Closed walks for free fermions on a graph of eight sites and 13 bonds

Each site has one fermion mode, and the number of particles is free. Enclose the lowest eigenvalue E₀ of
  (a) H = (−c₁†c₂ − c₁†c₃ − c₁†c₄ − c₂†c₄ − c₂†c₅ − c₃†c₄ − c₃†c₆ − c₄†c₇ − c₅†c₇ − c₅†c₈ − c₆†c₇ − c₆†c₈ − c₇†c₈ + h.c.)
  (b) H = (−2c₁†c₂ − 2c₁†c₃ − 3c₁†c₄ − c₂†c₄ − 3c₂†c₅ − c₃†c₄ − 3c₃†c₆ − 3c₄†c₇ − c₅†c₇ − 2c₅†c₈ − c₆†c₇ − 2c₆†c₈ − 3c₇†c₈ + h.c.)
  (c) H = (−3c₁†c₂ − 3c₁†c₃ − 2c₁†c₄ − c₂†c₄ − 2c₂†c₅ − c₃†c₄ − 2c₃†c₆ − 3c₄†c₇ − c₅†c₇ − 3c₅†c₈ − c₆†c₇ − 3c₆†c₈ − 2c₇†c₈ + h.c.) + c₁†c₁ + 2c₂†c₂ + 2c₃†c₃ + 2c₄†c₄ + 2c₅†c₅ + 2c₆†c₆ + 2c₇†c₇ + c₈†c₈

Bounds, including intermediate ones, are rounded outwards (lower ones down, upper ones up). Percentages come from the rounded numbers as printed.

(a) Let T be the one-particle matrix. Filling its negative levels gives E₀ = (tr T − S)/2, with S = tr |T|. S is bounded through the traces of powers of T, which are sums over closed walks. Here tr T = 0. Applied to each site's unit vector, T, T² and T³ give
  site 1 (and 8, in another order): (0, −1, −1, −1, 0, 0, 0, 0), (3, 1, 1, 2, 1, 1, 1, 0), (−4, −6, −6, −6, −2, −2, −4, −3)
  site 2 (and 3, 5, 6): (−1, 0, 0, −1, −1, 0, 0, 0), (1, 3, 2, 1, 0, 0, 2, 1), (−6, −2, −2, −8, −6, −5, −2, −2)
  site 4 (and 7): (−1, −1, −1, 0, 0, 0, −1, 0), (2, 1, 1, 4, 2, 2, 0, 1), (−6, −8, −8, −4, −2, −2, −9, −4)
Their squared norms add up to tr T² = 2·3 + 4·3 + 2·4 = 26, tr T⁴ = 2·18 + 4·20 + 2·31 = 178 and tr T⁶ = 2·157 + 4·177 + 2·285 = 1592. By Hölder's inequality, √((tr T²)³/tr T⁴) ≤ S ≤ √(n tr T²) for n sites. That is √(26³/178) ≤ S ≤ √(8·26), or 9.9368 ≤ S ≤ 14.4223.

By the rows' sums of absolute values, every level has a size x between 0 and 4. Sum over the levels a polynomial that is nonnegative there, and whose only odd power is x:
  (2x − 3)²(4 − x)(x + 7) = −4x⁴ + 139x² − 363x + 252, so S ≤ (−4·178 + 139·26 + 252·8)/363 = 4918/363 ≤ 13.5483
  (2x² − 9x + 8)²(4x² + 36x + 97) = 16x⁶ − 456x⁴ + 6033x² − 11664x + 6208, so S ≤ (16·1592 − 456·178 + 6033·26 + 6208·8)/11664 ≤ 12.9309
  x(2x − 5)²(4 − x)(36x² + 324x + 845) = −144x⁶ + 4504x⁴ − 56325x² + 84500x, so S ≥ (144·1592 − 4504·178 + 56325·26)/84500 ≥ 10.5560
Finally, E₀ = −S/2.

Hence −6.4655 ≤ E₀ ≤ −5.2780, a gap of 22% of the upper bound's depth below the spectrum's mean (at 0). Numerically (uncertified) E₀ ≈ −6.2382, so the upper bound has 81% of the slack.

(b) Here tr T = 0. Applied to each site's unit vector, T, T² and T³ give
  site 1 (and 8): (0, −2, −2, −3, 0, 0, 0, 0), (17, 3, 3, 4, 6, 6, 9, 0), (−24, −56, −56, −84, −18, −18, −24, −51)
  site 2 (and 3, 5, 6): (−2, 0, 0, −1, −3, 0, 0, 0), (3, 14, 5, 6, 0, 0, 6, 6), (−56, −12, −12, −46, −60, −33, −36, −18)
  site 4 (and 7): (−3, −1, −1, 0, 0, 0, −3, 0), (4, 6, 6, 20, 6, 6, 0, 9), (−84, −46, −46, −24, −36, −36, −99, −24)
So tr T² = 2·17 + 4·14 + 2·20 = 130, tr T⁴ = 2·476 + 4·338 + 2·641 = 3586 and tr T⁶ = 2·17729 + 4·11849 + 2·24833 = 132520. By Hölder's inequality, √(130³/3586) ≤ S ≤ √(8·130), or 24.7519 ≤ S ≤ 32.2491.

Now x ≤ 8:
  (2x − 7)²(8 − x)(x + 15) = −4x⁴ + 627x² − 3703x + 5880, so S ≤ (−4·3586 + 627·130 + 5880·8)/3703 ≤ 30.8415
  (x² − 9x + 18)²(x² + 18x + 99) = x⁶ − 108x⁴ + 6075x² − 26244x + 32076, so S ≤ (132520 − 108·3586 + 6075·130 + 32076·8)/26244 ≤ 30.1628
Finally, E₀ = −S/2.

Hence −15.0814 ≤ E₀ ≤ −12.3759, a gap of 22% of the upper bound's depth below the spectrum's mean (at 0). Numerically E₀ ≈ −14.8758, so the upper bound has 92% of the slack.

(c) Here tr T = 14. Applied to each site's unit vector, T, T² and T³ give
  site 1 (and 8): (1, −3, −3, −2, 0, 0, 0, 0), (23, −7, −7, 0, 6, 6, 6, 0), (65, −95, −95, −50, 20, 20, 0, −48)
  site 2 (and 3, 5, 6): (−3, 2, 0, −1, −2, 0, 0, 0), (−7, 18, 10, 2, −8, 0, 5, 6), (−95, 71, 39, −25, −75, −43, 0, 20)
  site 4 (and 7): (−2, −1, −1, 2, 0, 0, −3, 0), (0, 2, 2, 19, 5, 5, −12, 6), (−50, −25, −25, 70, 0, 0, −103, 0)
So tr T² = 2·23 + 4·18 + 2·19 = 156, tr T⁴ = 2·735 + 4·602 + 2·599 = 5076 and tr T⁶ = 2·27879 + 4·24086 + 2·19259 = 190620. By Hölder's inequality, √(156³/5076) ≤ S ≤ √(8·156), or 27.3480 ≤ S ≤ 35.3271.

Now x ≤ 9:
  (x − 4)²(9 − x)(x + 17) = −x⁴ + 201x² − 1352x + 2448, so S ≤ (−5076 + 201·156 + 2448·8)/1352 = 441/13 ≤ 33.9231
  (x² − 9x + 17)²(x² + 18x + 98) = x⁶ − 111x⁴ + 6051x² − 24786x + 28322, so S ≤ (190620 − 111·5076 + 6051·156 + 28322·8)/24786 ≤ 32.1842
Finally, E₀ = (14 − S)/2.

Hence −9.0921 ≤ E₀ ≤ −6.6740, a gap of 18% of the upper bound's depth below the spectrum's mean (at 7). Numerically E₀ ≈ −7.9249, so the upper bound has 52% of the slack.